Three-index conditions on a few orbitals: the H₆²⁺ chain at 2 Å, (4e, 6o)

The 6 protons lie in order on a line, with the spacing 2 Å. H is the Coulomb Hamiltonian of 4 electrons in all 6 orbitals of STO-6G, taken as natural orbitals of the lowest ¹Ag. This finite model is defined by its integrals in double precision, and its lower bounds say nothing about the continuum.

Orbitals (D2h labels; main atomic weights):
1 (ag): σ; H3/H4 1s 56%, H2/H5 1s 30%
2 (b₁u): σ; H2/H5 1s 43%, H1/H6 1s 34%
3 (ag): mixed σ; H3/H4 1s 42%, H1/H6 1s 32%
4 (b₁u): σ*; H3/H4 1s 76%, H1/H6 1s 16%
5 (b₁u): σ*; H1/H6 1s 50%, H2/H5 1s 49%
6 (ag): σ*; H1/H6 1s 54%, H2/H5 1s 45%

The determinant Φ with occupations |220000⟩ lies at −1.6996 hartree. E is H's lowest singlet eigenvalue, in millihartree (mEh) from there, and −E will be called the correlation energy. On which orbitals must T1 and T2′ be imposed to mend the DQG lower bound?

Energy bounds are rounded outwards (lower ones down, upper ones up). The gaps and percentages that follow come from the printed numbers.

⟨H⟩ is linear in the one- and two-electron density matrices (the moments), so its minimum under conditions that every state obeys is a lower bound, here certified in interval arithmetic. The minimizing moments are called the optimum. With annihilators a, occupations n = a†a and their total N, ⟨B†B⟩ ≥ 0 for any linear combination B of monomials aa (D), a†a† (Q) or a†a (G). For aaa (T1) or a†aa (T2), the three-electron terms cancel in ⟨B†B + BB†⟩ ≥ 0. T2′ is ⟨B†B + CC†⟩ ≥ 0, where C is of type a†aa and B adds single annihilators to it. The moments are spin-invariant, and obey the sum rules ⟨X(N − 4)⟩ = ⟨XS_z⟩ = 0 for X = 1 or a†a.

Full CI (57 ¹Ag functions) gives a state Ψ with the leading weights |220000⟩ 0.564, |111100⟩ 0.145, |202000⟩ 0.125, |020200⟩ 0.058, |002200⟩ 0.029, |110011⟩ 0.018 and occupations 1.582, 1.461, 0.511, 0.333, 0.061, 0.052. With such a weight, Φ may lie well above the Hartree–Fock determinant, which would make relative gaps look smaller. Another singlet lies only about 23 mEh higher, so an optimum may resemble a mixture of states more than Ψ. Ψ proves E ≤ −257.906 and is numerically exact, so a lower bound's gap to that is its own slack. DQG gives E ≥ −278.1 in 0.04 s, a gap of 20.194 mEh, or 7.8% of the correlation energy.

Restricted to k orbitals, T1 and T2′ are matrices with one row for each operator, or k(2k² − k + 1) spin-adapted rows. The DQG optimum, with (uncertified) occupations 1.520, 1.318, 0.666, 0.299, 0.116, 0.081, violates them by over 10⁻⁵ on 2 of the 15 pairs, 8 of the 20 triples and 15 of the 15 quadruples of orbitals. An eigenvalue is the least value of a condition's mean square over B with coefficients of norm 1. Each line below adds the conditions on one of the most violated sets to DQG, or on all sets of a size at once, as separate matrices.
orbitals | rows | lowest eigenvalue | E ≥ | DQG gap closed
{1,3} | 14 | −0.0058 | −278.1 | 0%
{2,4} | 14 | −0.0048 | −278.1 | 0%
{2,3,4} | 48 | −0.032 | −277.34 | 3.8%
{1,2,3} | 48 | −0.027 | −277.08 | 5.1%
{1,3,4} | 48 | −0.014 | −277.84 | 1.3%
{1,2,3,4} | 116 | −0.076 | −271.65 | 32%
{2,3,4,5} | 116 | −0.034 | −276.88 | 6.0%
{2,3,4,6} | 116 | −0.033 | −277.17 | 4.6%
{1,2,3,5} | 116 | −0.031 | −276.74 | 6.7%
all pairs | 210 | – | −278.0 | 0.5%
all triples | 960 | – | −276.53 | 7.8%
all quadruples | 1740 | – | −271.60 | 32%

Now grow the best of those quadruples, 1, 2 [σ], 3 [mixed σ] and 4 [σ*], by adding each time the orbital that exposes the lowest eigenvalue. The DQG optimum violates T1 on the set. Take B₁ = a₄↑a₂↓a₂↑, B₂ = a₃↑a₂↑a₁↓ and B₃ = a₄↑a₃↑a₁↓ (braces are anticommutators).
rounded mean of | Ψ | DQG
{B₁†, B₁} = n₂↑n₂↓n₄↑ + (1−n₂↑)(1−n₂↓)(1−n₄↑) = 1 − n₂↑ − n₂↓ − n₄↑ + n₂↑n₂↓ + n₂↑n₄↑ + n₂↓n₄↑ | 0.208 | 0.268
{B₂†, B₂} = n₁↓n₂↑n₃↑ + (1−n₁↓)(1−n₂↑)(1−n₃↑) | 0.110 | 0.068
{B₃†, B₃} = n₁↓n₃↑n₄↑ + (1−n₁↓)(1−n₃↑)(1−n₄↑) | 0.032 | 0.038
{B₁†, B₂} = −[n₂↑ + (1−n₂↑)]a†₂↓a†₄↑a₃↑a₁↓ = −a†₂↓a†₄↑a₃↑a₁↓ | 0.130 | 0.088
{B₁†, B₃} = [n₄↑ + (1−n₄↑)]a†₂↑a†₂↓a₃↑a₁↓ = a†₂↑a†₂↓a₃↑a₁↓ | −0.001 | 0.071
{B₂†, B₃} = −[n₁↓n₃↑ − (1−n₁↓)(1−n₃↑)]a†₂↑a₄↑ = (1 − n₁↓ − n₃↑)a†₂↑a₄↑ | 0.000 | −0.024
For B = B₁ − 2B₂ − 2B₃, the last column gives ⟨B†B + BB†⟩ = 0.268 + 4×0.068 + 4×0.038 − 4×0.088 − 4×0.071 − 8×0.024 = −0.136, against 0.260 in Ψ.
The DQG optimum violates T2′ on the set. Take B₁ = a†₂↓a₃↑a₁↑, B₂ = a†₁↓a₄↑a₁↑ and B₃ = a†₁↓a₂↑a₁↑.
rounded mean of | Ψ | DQG
{B₁†, B₁} = n₁↑(1−n₂↓)n₃↑ + (1−n₁↑)n₂↓(1−n₃↑) = n₂↓ − n₁↑n₂↓ + n₁↑n₃↑ − n₂↓n₃↑ | 0.189 | 0.231
{B₂†, B₂} = n₁↑(1−n₁↓)n₄↑ + (1−n₁↑)n₁↓(1−n₄↑) | 0.108 | 0.057
{B₃†, B₃} = n₁↑(1−n₁↓)n₂↑ + (1−n₁↑)n₁↓(1−n₂↑) | 0.017 | 0.023
{B₁†, B₂} = −[n₁↑ + (1−n₁↑)]a†₁↓a†₃↑a₄↑a₂↓ = −a†₁↓a†₃↑a₄↑a₂↓ | 0.130 | 0.088
{B₁†, B₃} = [n₁↑ + (1−n₁↑)]a†₁↓a†₃↑a₂↓a₂↑ = a†₁↓a†₃↑a₂↓a₂↑ | −0.001 | 0.071
{B₂†, B₃} = [n₁↑(1−n₁↓) − (1−n₁↑)n₁↓]a†₄↑a₂↑ = (n₁↑ − n₁↓)a†₄↑a₂↑ | −0.002 | −0.017
For B = B₁ − 2B₂ − 2B₃, the last column gives ⟨B†B + BB†⟩ = 0.231 + 4×0.057 + 4×0.023 − 4×0.088 − 4×0.071 − 8×0.017 = −0.221, against 0.157 in Ψ. With 116 rows on {1,2,3,4} (0.07 s), E ≥ −271.65: 32% of the DQG gap is closed.

Adding orbital 5 or 6 would expose an eigenvalue of −0.026 or −0.024, so 5 [σ*] is next. With 230 rows on {1,2,3,4,5} (0.1 s), E ≥ −269.44: 43% of the DQG gap is closed.

Orbital 6 [σ*] comes last. With 402 rows on {1,2,3,4,5,6} (0.7 s), E ≥ −259.599: 92% of the DQG gap is closed, and 1.693 mEh (0.66% of the correlation energy) is left.

Leaving one orbital out loses part of the full gain, from DQG to T1 and T2′ on all orbitals:
orbital | occupation in Ψ | E ≥ | share of the full gain lost
1 [σ] | 1.582 | −276.12 | 89%
2 [σ] | 1.461 | −276.80 | 93%
3 [mixed σ] | 0.511 | −277.08 | 94%
4 [σ*] | 0.333 | −275.85 | 88%
5 [σ*] | 0.061 | −269.43 | 53%
6 [σ*] | 0.052 | −269.44 | 53%